Electron capture from hydrogen (n = 2) into Na¹⁰⁺ (n = 14)

An electron in ℝ³ has H = −½Δ − 11/r_A − 1/r_B in atomic units, with A and B fixed R apart. In ξ = (r_A+r_B)/R and η = (r_B−r_A)/R, the level 15tσ of NaH¹¹⁺ has axial angular momentum m = 0, no node in ξ and 14 nodes in η, and 16uσ has one more in η (the names are those of the united atom). How close do their energies E come for 47 ≤ R ≤ 65?

Bounds are rounded outwards (lower ones down, upper ones up). Percentages and the tables' bounds on the gap come from the printed numbers.

A's n = 14 parabolic state with n₁ = 0, n₂ = 13 has E ≈ −0.3087 − 1/R − 273/(11R²) − 663.3/R³, and B's n = 2 state with n₂ = 1 has E ≈ −1/8 − 11/R − 33/R² − 66/R³. To order 1/R these uncertified curves meet at 10/(9/49) = 54.4, and with all their terms at 54.2. Their combinations have 13 + 1 = 14 or 15 nodes in η.

With E = −2p²/R², 2r_Ar_B(H−E) is the sum of X = −∂(ξ²−1)∂ + p²(ξ²−1) − 12Rξ on ξ > 1 and Y = −∂(1−η²)∂ + p²(1−η²) − 10Rη on |η| < 1. Both levels use X's lowest eigenvalue α, with Y's 15th or 16th β. Those never coincide, so 15tσ and 16uσ can't cross. As α + β grows with p and vanishes at a level, the level is above a trial energy exactly when α + β > 0 there. On Laguerre and Legendre series, X and Y are diagonal plus a sum of squares. Dropping the squares beyond a cut gives exact floors under α and β, and zeroing the coefficients beyond it gives ceilings.
At R = 53.2 and p = 22.15, 15tσ has α ≤ −610.4 and β ≤ 609.7, so α + β ≤ −0.7, and 16uσ has α ≥ −610.5 and β ≥ 611.5, so α + β ≥ 1. In Y, 490.6(1−η²) − 532.0η crests at η = −0.54 with the value 634.8, 25.2 above 15tσ's β ≈ 609.6, so the electron has to tunnel from B to A.

At 53.2, cuts at N Laguerre and L Legendre terms give:
N | L | 15tσ | 16uσ | apart by at least | time
3 | 27 | [−0.707, −0.338] | [−0.692, −0.308] | overlap | 30 ms
3 | 30 | [−0.619, −0.346] | [−0.516, −0.326] | overlap | 30 ms
3 | 33 | [−0.400, −0.346] | [−0.356, −0.339] | overlap | 30 ms
4 | 36 | [−0.3495, −0.3472] | [−0.3456, −0.3446] | 0.0016 | 30 ms
4 | 39 | [−0.34770, −0.34762] | [−0.34502, −0.34495] | 0.0026 | 30 ms
5 | 42 | [−0.34764, −0.34763] | [−0.34497, −0.34496] | 0.00266 | 30 ms

From 47 to 65 the two trade places. The last column has each one's probability (uncertified) of being on B's side of the crest in Y's potential.
R | 15tσ | 16uσ | gap ≤ | on B
47 | [−0.379, −0.378] | [−0.358, −0.357] | 0.022 | 0.89, 0.13
51 | [−0.3571, −0.3570] | [−0.3498, −0.3497] | 0.0074 | 0.86, 0.13
52.5 | [−0.3502, −0.3501] | [−0.3468, −0.3467] | 0.0035 | 0.67, 0.31
53.2 | [−0.347639, −0.347638] | [−0.344966, −0.344965] | 0.00268 | 0.35, 0.63
54 | [−0.3458, −0.3457] | [−0.3421, −0.3420] | 0.0038 | 0.09, 0.90
55 | [−0.3442, −0.3441] | [−0.3381, −0.3380] | 0.0062 | 0.02, 0.97
65 | [−0.335, −0.334] | [−0.304, −0.303] | 0.032 | <0.01, >0.99

A table says nothing between its rows, but the product RE falls as R grows, by the virial theorem. So on a stretch [x, y] the gap is at least (y × 16uσ's floor at y − x × 15tσ's ceiling at x)/y. For instance,
on [59.7, 65], (59.7×0.338 − 65×0.304)/65 ≥ 0.00644;
on [56.9, 59.7], (56.9×0.341 − 59.7×0.321)/59.7 ≥ 0.00400;
on [55.3, 56.9], (55.3×0.3436 − 56.9×0.3305)/56.9 ≥ 0.00343;
on [53.27, 53.54], (53.27×0.3474 − 53.54×0.3439)/53.54 ≥ 0.00174;
on [53.01, 53.27], (53.01×0.3482 − 53.27×0.3448)/53.27 ≥ 0.00170;
on [52.71, 53.01], (52.71×0.3493 − 53.01×0.3456)/53.01 ≥ 0.00172;
on [49.9, 51.48], (49.9×0.3626 − 51.48×0.3488)/51.48 ≥ 0.00267;
on [47, 49.9], (47×0.3785 − 49.9×0.3518)/49.9 ≥ 0.00470.
13 stretches prove a gap of at least 0.00150, 30 stretches (1.4 s) prove 0.00250, and 57 stretches (2.5 s) prove 0.00263. So the least gap is in [0.00263, 0.00268], which fixes it to 1.9%; its top end is 2.1% of hydrogen's n = 2 binding energy.

The slopes of the two series differ by 10/R² + 16.4/R³ − 1792/R⁴ = 0.00342 at R = 53.2. With that, Landau–Zener theory (no bound) gives even odds of capture in one passage at the radial speed π(0.00268)²/(2 ln 2 × 0.00342) = 0.0048.